Exactly solvable pieces for the spin-1/2 Heisenberg model on the square-hexagon-dodecagon lattice with centred hexagons, J = (1, 1, 1/3, 3/4)

Spins 1/2 sit on the infinite square-hexagon-dodecagon lattice with centred hexagons. Its 2D cell has 14 sites (A1, A2, B1 to B12), and B8(0,1) is B8 shifted by (0,1) cells. Each cell's 30 bonds form four symmetry classes:
class 1, J₁ = 1: B1–B6, B2–B5, B3–B11, B4–B10, B7–B12, B8–B9 (making dimers)
class 2, J₂ = 1: B1–B8(0,1), B2–B3, B4–B7(−1,0), B5–B11, B6–B9(0,1), B10–B12(−1,0) (making dimers)
class 3, J₃ = 1/3: B1–B2, B3–B4, B5–B12, B6–B7, B8–B10, B9–B11 (making dimers)
class 4, J₄ = 3/4: A1–B1, A1–B2, A1–B5, A1–B6, A1–B7, A1–B12, A2–B3, A2–B4, A2–B8, A2–B9, A2–B10, A2–B11 (spokes, making six-arm stars)
H = Σ J Sᵢ·Sⱼ counts each bond once, with ħ = 1. Bound the ground-state energy per site, e.

Decimal bounds are rounded outwards (lower ones down, upper ones up). Gaps and percentages come from the printed numbers.

Let cₖ be the mean of ⟨S·S⟩ over class k. The classes have 3/7, 3/7, 3/7 and 6/7 bonds per site, so e = (3/7)c₁ + (3/7)c₂ + (1/7)c₃ + (9/14)c₄. An operator inequality on a small piece, averaged over its symmetry copies, constrains c₁, c₂, c₃ and c₄ in any state. Minimizing e under such constraints gives a lower bound. A piece's sites are numbered as listed, and a sum of spins shares its letter with its quantum number.

Single bonds allow −3/4 ≤ c₁, c₂, c₃, c₄ ≤ 1/4, so e ≥ −69/56, with the optimum c = (−3/4, −3/4, −3/4, −3/4).

Stars.
(a) On the three-arm star {B1, A1, B6, B8(0,1)}, K = S₂+S₃+S₄ and T = S₁+K give S₁·K = (1/2)T(T+1) − (1/2)K(K+1) − 3/8, with minimum −5/4 at (K, T) = (3/2, 1) (next −3/4 at (1/2, 0), then 1/4 at (1/2, 1)). Its bonds 1–3 (class 1), 1–4 (class 2) and 1–2 (class 4) give c₁ + c₂ + c₄ ≥ −5/4, which the last optimum's −9/4 violates.
(b) On the four-arm star {B1, A1, B2, B6, B8(0,1)}, K = S₂+S₃+S₄+S₅ and T = S₁+K give S₁·K = (1/2)T(T+1) − (1/2)K(K+1) − 3/8, with minimum −3/2 at (K, T) = (2, 3/2) (next −1 at (1, 1/2), then 0 at (0, 1/2)). Its bonds 1–4 (class 1), 1–5 (class 2), 1–3 (class 3) and 1–2 (class 4) give c₁ + c₂ + c₃ + c₄ ≥ −3/2, which the last optimum's −3 violates.
(c) On the six-arm star {A1, B1, B2, B5, B6, B7, B12}, K = S₂+…+S₇ and T = S₁+K give S₁·K = (1/2)T(T+1) − (1/2)K(K+1) − 3/8, with minimum −2 at (K, T) = (3, 5/2) (next −3/2 at (2, 3/2), then −1 at (1, 1/2)). Its six bonds of class 4 give 6c₄ ≥ −2, which the last optimum's −9/2 violates.
By (a), (b) and (c), e = (2/7)(c₁ + c₂ + c₄) + (1/7)(c₁ + c₂ + c₃ + c₄) + (1/28)(6c₄) ≥ −5/14 − 3/14 − 1/14 = −9/14, now at c = (−1/4, −2/3, −1/4, −1/3).

Simplices.
(d) On the triangle {A1, B1, B6}, T = S₁+S₂+S₃ gives S₁·S₂ + S₁·S₃ + S₂·S₃ = (1/2)T(T+1) − 9/8, with minimum −3/4 at T = 1/2 (next 3/4 at 3/2). Its bonds 2–3 (class 1) and 1–2, 1–3 (class 4) give c₁ + 2c₄ ≥ −3/4, which the last optimum's −11/12 violates.
The new optimum also rests on a piece of an earlier kind.
(e) The three-arm star {B1, A1, B2, B8(0,1)} has the levels of (a). Its bonds 1–4 (class 2), 1–3 (class 3) and 1–2 (class 4) give c₂ + c₃ + c₄ ≥ −5/4, which the last optimum's −5/4 just meets.
By (e), (a), (b) and (d), e = (3/28)(c₂ + c₃ + c₄) + (2/7)(c₁ + c₂ + c₄) + (1/28)(c₁ + c₂ + c₃ + c₄) + (3/28)(c₁ + 2c₄) ≥ −15/112 − 5/14 − 3/56 − 9/112 = −5/8, now at c = (−1/4, −3/4, −1/4, −1/4).

Complete multipartite pieces gain nothing, as c = (−1/4, −3/4, −1/4, −1/4) still satisfies both inequalities kept for these pieces: c₁ + c₃ + 2c₄ ≥ −2, from equal weights on the square {A1, B1, B2, B6} (opposite corners first); and 2c₁ + 2c₂ ≥ −2, from equal weights on the square {B1, B9(0,1), B6, B8(0,1)} (opposite corners first).

Pieces with weighted inner bonds.
(f) On the tailed triangle {B1, B8(0,1), A1, B6}, K = S₃+S₄, L = S₂+K and T = S₁+L give 2S₁·L + S₃·S₄ = T(T+1) − L(L+1) + (1/2)K(K+1) − 3/2, with minimum −9/4 at (K, L, T) = (0, 1/2, 0) and (1, 3/2, 1) (next −5/4 at (1, 1/2, 0)). Its bonds 1–4 (class 1), 1–2 (class 2) and 1–3, 3–4 (class 4), counted with their weights, give 2c₁ + 2c₂ + 3c₄ ≥ −9/4, which the last optimum's −11/4 violates.
(g) On the 5-site piece {B1, B8(0,1), A1, B2, B6}, K = S₄+S₅, L = S₃+K, M = S₂+L and T = S₁+M give 3S₁·M + S₃·K = (3/2)T(T+1) − (3/2)M(M+1) + (1/2)L(L+1) − (1/2)K(K+1) − 3/2, with minimum −4 at (K, L, M, T) = (1, 1/2, 1, 1/2) and (1, 3/2, 2, 3/2) (next −3 at (0, 1/2, 1, 1/2)). Its bonds 1–5 (class 1), 1–2 (class 2), 1–4 (class 3) and 1–3, 3–4, 3–5 (class 4), counted with their weights, give 3c₁ + 3c₂ + 3c₃ + 5c₄ ≥ −4, which the last optimum's −5 violates.
The new optimum also rests on a piece of an earlier kind.
(h) On the two-arm star {B1, B6, B8(0,1)}, K = S₂+S₃ and T = S₁+K give S₁·K = (1/2)T(T+1) − (1/2)K(K+1) − 3/8, with minimum −1 at (K, T) = (1, 1/2) (next 0 at (0, 1/2), then 1/2 at (1, 3/2)). Its bonds 1–2 (class 1) and 1–3 (class 2) give c₁ + c₂ ≥ −1, which the last optimum's −1 just meets.
By (h), (f) and (g), e = (1/63)(c₁ + c₂) + (17/126)(2c₁ + 2c₂ + 3c₄) + (1/21)(3c₁ + 3c₂ + 3c₃ + 5c₄) ≥ −1/63 − 17/56 − 4/21 = −257/504, now at c = (−1/4, −3/4, −7/36, −1/12).

Trial states give upper bounds.
Point the spins in a plane, with A1 at 0°, A2 at 180°, B1 at 105°, B2 at 255°, B3 at 75°, B4 at 270°, B5 at 105°, B6 at 255°, B7 at 105°, B8 at 285°, B9 at 75°, B10 at 60°, B11 at 285°, B12 at 255°, and turn them by 15° and 0° per cell along the two axes. Then c₁ = (1/4)cos 150°, c₂ = (1/4)cos 180°, c₃ = (1/24)cos 135° + (1/6)cos 150° + (1/24)cos 165° and c₄ = (1/48)cos 90° + (5/24)cos 105° + (1/48)cos 120°, so e ≤ −0.2718.
Or isolate the squares {B1, B9(0,1), B6, B8(0,1)}, {B2, B11, B3, B5} and {B4, B12(−1,0), B10, B7(−1,0)}, repeated in every cell, and leave the other two spins unpolarized. Rotation-averaged ground states make all other bonds vanish. On {B1, B9(0,1), B6, B8(0,1)}, K = S₁+S₂, L = S₃+S₄ and T = K+L give K·L = (1/2)T(T+1) − (1/2)L(L+1) − (1/2)K(K+1), with minimum −2 at (K, L, T) = (1, 1, 0). So e ≤ (−3 × 2)/14 = −3/7 < −0.4285.

Each row keeps the pieces above it, except in the last column. Gaps run from the exact fractions above to the −3/7 of the product of pieces, relative to its magnitude.
pieces added | inequalities kept for these pieces (the strongest for each left side) | e ≥ | gap | e ≥ from these and single bonds
single bonds | 8 | −1.2322 | 188% | −1.2322
stars | 12 | −0.6429 | 50% | −0.6429
simplices | 2 | −0.6250 | 46% | −0.7500
complete multipartite pieces | 2 | −0.6250 | 46% | −0.9465
pieces with weighted inner bonds | 34 | −0.5100 | 19% | −0.5136
The last column also rests on:
  c₁ − 4c₄ ≥ −3/4, from weights 1 (2–3) and −2 (1–2, 1–3) on the triangle {A1, B1, B6}
  for simplices, e = (3/28)c₁ + (3/7)c₂ + (1/7)c₃ + (9/28)(c₁ + 2c₄) ≥ −9/112 − 9/28 − 3/28 − 27/112 = −3/4
  for complete multipartite pieces, e = (1/7)c₂ + (5/14)c₄ + (1/7)(c₁ + c₃ + 2c₄) + (1/7)(2c₁ + 2c₂) ≥ −3/28 − 15/56 − 2/7 − 2/7 = −53/56
  for pieces with weighted inner bonds, e = (1/231)c₂ + (1/231)(c₁ − 4c₄) + (65/462)(2c₁ + 2c₂ + 3c₄) + (1/21)(3c₁ + 3c₂ + 3c₃ + 5c₄) ≥ −1/308 − 1/308 − 195/616 − 4/21 = −949/1848
Of the inequalities kept in all rows together, 39 aren't printed above, as no bound in the table needs them.

So −0.5100 ≤ e ≤ −0.4285. With e ≤ −3/7, single bonds and the lettered inequalities force c₂ ≤ −0.083; c₃ ≥ −0.530; −0.334 ≤ c₄ ≤ 0.118.

Varying J₃ alone also uses:
  c₁ + c₂ + c₃ ≥ −5/4, from equal weights on the three-arm star {B1, B2, B6, B8(0,1)}
  c₃ + 2c₄ ≥ −3/4, from equal weights on the triangle {A1, B1, B2}
The bound is then a broken line:
J₃ | optimal c | e ≥
0 to 9/10 | (−1/4, −3/4, −7/36, −1/12) | −27/56 − (1/12)J₃
9/10 to 1 | (−1/4, −3/4, −1/4, −1/20) | −129/280 − (3/28)J₃
1 to 7/4 | (−1/4, −7/20, −13/20, −1/20) | −81/280 − (39/140)J₃
7/4 to 2 | (−1/4, −1/4, −3/4, 0) | −3/14 − (9/28)J₃